Frustrating spins 1/2 on a square cupola

All 12 sites have spin s = 1/2. H = Σ J Sᵢ·Sⱼ over 20 bonds:
J = 4 on 1–9, 2–9, 3–10, 4–10, 5–11, 6–11, 7–12, 8–12
J = −1 on 1–2, 1–8, 2–3, 3–4, 4–5, 5–6, 6–7, 7–8
J = x on 9–10, 9–12, 10–11, 11–12
As x rises from 0, bound the first point x* at which the ground state's total spin changes.

Bounds are rounded outwards (lower ones down, upper ones up), and the intercepts and slopes of the states' lines are rounded up. Percentages come from the printed bounds.

Write H = A + xB. For x ≤ 0, Lieb–Mattis applies to the sublattices {1…8} and {9,10,11,12}, of spins 8×1/2 = 4 and 4×1/2 = 2, so S = 2. Let E be the lowest energy with S = 2, and F that of the other 6 sectors. Certified diagonalization (<0.1 s) gives, at x = 0:
S | multiplets | energy ≥ | slope ⟨B⟩ ≤
0 | 132 | −17.100 | 0.026
1 | 297 | −17.094 | 0.057
2 | 275 | −17.499 | 0.205
3 | 154 | −11.755 | 0.612
4 | 54 | −5.928 | 0.857
5 | 11 | −0.001 | 1.001
The one sector left out has energy ≥ 5.999.

Split B into solvable pieces, with S(…) summing spins:
  S(9,11)·S(10,12) ≥ −1×(1 + 1) = −2
So B ≥ −2. By Weyl, F ≥ −17.1 − 2x while E's state at x = 0 gives E ≤ −17.498 + 0.205x, so x* ≥ 0.398/2.205 ≥ 0.180.

E and F are concave, so they lie above their chords and below their states' lines ⟨A⟩ + x⟨B⟩. The spin holds while one of E's lines is under F's chords, and has changed once one of F's lines is under E's chords. A coarse scan first finds the spin changed at x = 5, so start there.
x = 5: E ≥ −18.951 with line −14.545 − 0.88x, and F ≥ −19.309 (S = 0) with line −14.027 − 1.056x.
  −17.498 + 0.205x minus F's chord is −0.398 at 0 and 2.836 at 5, so x* ≥ 5×0.398/3.234 ≥ 0.61.
  −14.027 − 1.056x minus E's chord is 3.472 at 0 and −0.356 at 5, so x* ≤ 5×3.472/3.828 ≤ 4.54.
x = 3: E ≥ −17.69 with line −16.551 − 0.379x, and F ≥ −17.584 (S = 1) with line −15.775 − 0.602x.
  −17.498 + 0.205x minus F's chord is −0.398 at 0 and 0.701 at 3, so x* ≥ 3×0.398/1.099 ≥ 1.08.
  −14.027 − 1.056x minus E's chord is 0.495 at 3 and −0.356 at 5, so x* ≤ 3 + 2×0.495/0.851 ≤ 4.17.
x = 2: E ≥ −17.427 with line −17.121 − 0.152x, and F ≥ −17.26 (S = 1) with line −16.787 − 0.235x.
  [0, 2] is safe: at worst, where two of E's lines meet at 0.377/0.357, −17.281 < −17.185.
  [2, 3] is safe: at worst, where two of E's lines meet at 0.57/0.227, −17.502 < −17.426.
  −16.551 − 0.379x minus F's chord is −0.104 at 3 and 0.863 at 5, so x* ≥ 3 + 2×0.104/0.967 ≥ 3.21.
x = 3.5: E ≥ −17.91 with line −16.148 − 0.503x, and F ≥ −17.912 (S = 1) with line −15.432 − 0.708x.
  −16.148 − 0.503x minus F's chord is −0.073 at 3 and 0.0035 at 3.5, so x* ≥ 3 + 0.5×0.073/0.0765 ≥ 3.477.
  −15.432 − 0.708x minus E's chord is 0 at 3.5 and −0.021 at 5, so x* ≤ 3.5 + 1.5×0/0.021 ≤ 3.500.
x = 3.49: E ≥ −17.9048 with line −16.1576 − 0.5005x, and F ≥ −17.9045 (S = 1) with line −15.4398 − 0.7061x.
  −16.1576 − 0.5005x minus F's chord is −0.0751 at 3 and 0.000155 at 3.49, so x* ≥ 3 + 0.49×0.0751/0.075255 ≥ 3.4889.
  −15.4398 − 0.7061x minus E's chord is 0.000711 at 3.49 and −0.00115 at 3.5, so x* ≤ 3.49 + 0.01×0.000711/0.001861 ≤ 3.4939.

So 3.4889 ≤ x* ≤ 3.4939. The width is 0.14% of the lower end, and Weyl's bound reached 5.2% of that end. To first order in x, S = 0 would cross at (−17.1 + 17.499)/(0.205 − 0.026) ≈ 2.23. Classical spins start to cant near 0.667. Further diagonalization finds a ground state with S = 1 at x = 3.51; S = 0 at x = 5 and 10.